A Delsarte–Yudin test of the axes through an eigenspace embedding of the Sylvester graph as a ground state of 1/r⁶ on ℝP⁹

N = 36 undirected axes in ℝ¹⁰ act as classical particles. Two at an angle θ have the distance r = sin θ. The energy E sums 1/r⁶ over all 630 pairs, and E₀ is its minimum. The candidate is the axes through the vertices of the Sylvester graph, which is distance-regular with intersection array {5, 4, 2; 1, 1, 4}, projected on the eigenspace −1 of its adjacency matrix and normalized.

Bounds are rounded outwards (lower ones down, upper ones up). Unlike other decimals, differences from a bound (also as percentages) use its printed value.

A vertex has 5, 20, 10 others at graph distances 1, 2, 3. The eigenvalue equation for the inner products t_i at distance i reads 5t₁ = −1, 1 + 4t₂ = −t₁, t₁ + 2t₂ + 2t₃ = −t₂, so they are −1/5, −1/5, 2/5. Their squares sum to 18/5 over all vertices, which confirms the dimension 36/(18/5) = 10. For axes these inner products are squared.

With t = cos²θ, a pair has f(t) = 1/(1 − t)³. The zonal polynomials of ℝP⁹ are P₁ = (10t − 1)/9, P₂ = (56t² − 24t + 1)/33, P₃ = (1344t³ − 1120t² + 210t − 5)/429, … Decimals are calculated from unrounded values, and then rounded.
t | partners n | f | P₁ | P₂ | P₃
1/25 | 25 | 15625/13824 | −1/15 | 27/6875 | 8823/2234375
4/25 | 10 | 15625/9261 | 1/15 | −293/6875 | 28297/2234375
So E/N = ½ Σ n f = 22.5644. The candidate's structure factors S_k = 1 + Σ n P_k are S₁ = 0, S₂ = 84/125, S₃ = 547584/446875, so it's a 1-design. Any configuration's S_k are sums of squares, and for h = Σ c_k P_k,
2E/N = 36c₀ − h(1) + Σ n (f − h) + Σ_(k≥1) c_k S_k.
A bound needs h ≤ f and c₁, c₂, … ≥ 0.

Interpolating f at its own 1/25, 1/25, 4/25, 4/25 gives Newton coefficients 15625/13824, 390625/110592, 9.23937, 19.1721, and h = 1.59291 + 8.0175 P₁ + 12.148 P₂ + 6.11965 P₃. It proves E₀/N ≥ 14.733, and misses the candidate by (c₂S₂ + c₃S₃)/2 ≈ 7.83.

With S₁ = 0 the 35 partners have the mean t = 13/175, so Jensen's inequality suggests a tangent nearby. At t = 1/13, f = 2197/1728 and f′ = 28561/6912, so the tangent is h = 94471/69120 + (28561/7680) P₁. The slack f − h = (169/6912)(t − 1/13)²(321 − 442t + 169t²)/(1 − t)³ is nonnegative on [0, 1). Hence E₀/N ≥ (36c₀ − h(1))/2 = (36 × 94471/69120 − 2197/432)/2, and
22.058 ≤ E₀/N ≤ 22.565.

These bounds differ by 0.507, which is 5.4% of the 9.44 saved over random positions. Of the slack, 28.3% comes from t = 1/25 and 71.7% from t = 4/25. The candidate is not a ground state: numerical descent reaches a verified E/N ≤ 22.195, which is below the candidate's E/N by 0.369, or 73% of the gap. So 22.058 ≤ E₀/N ≤ 22.195.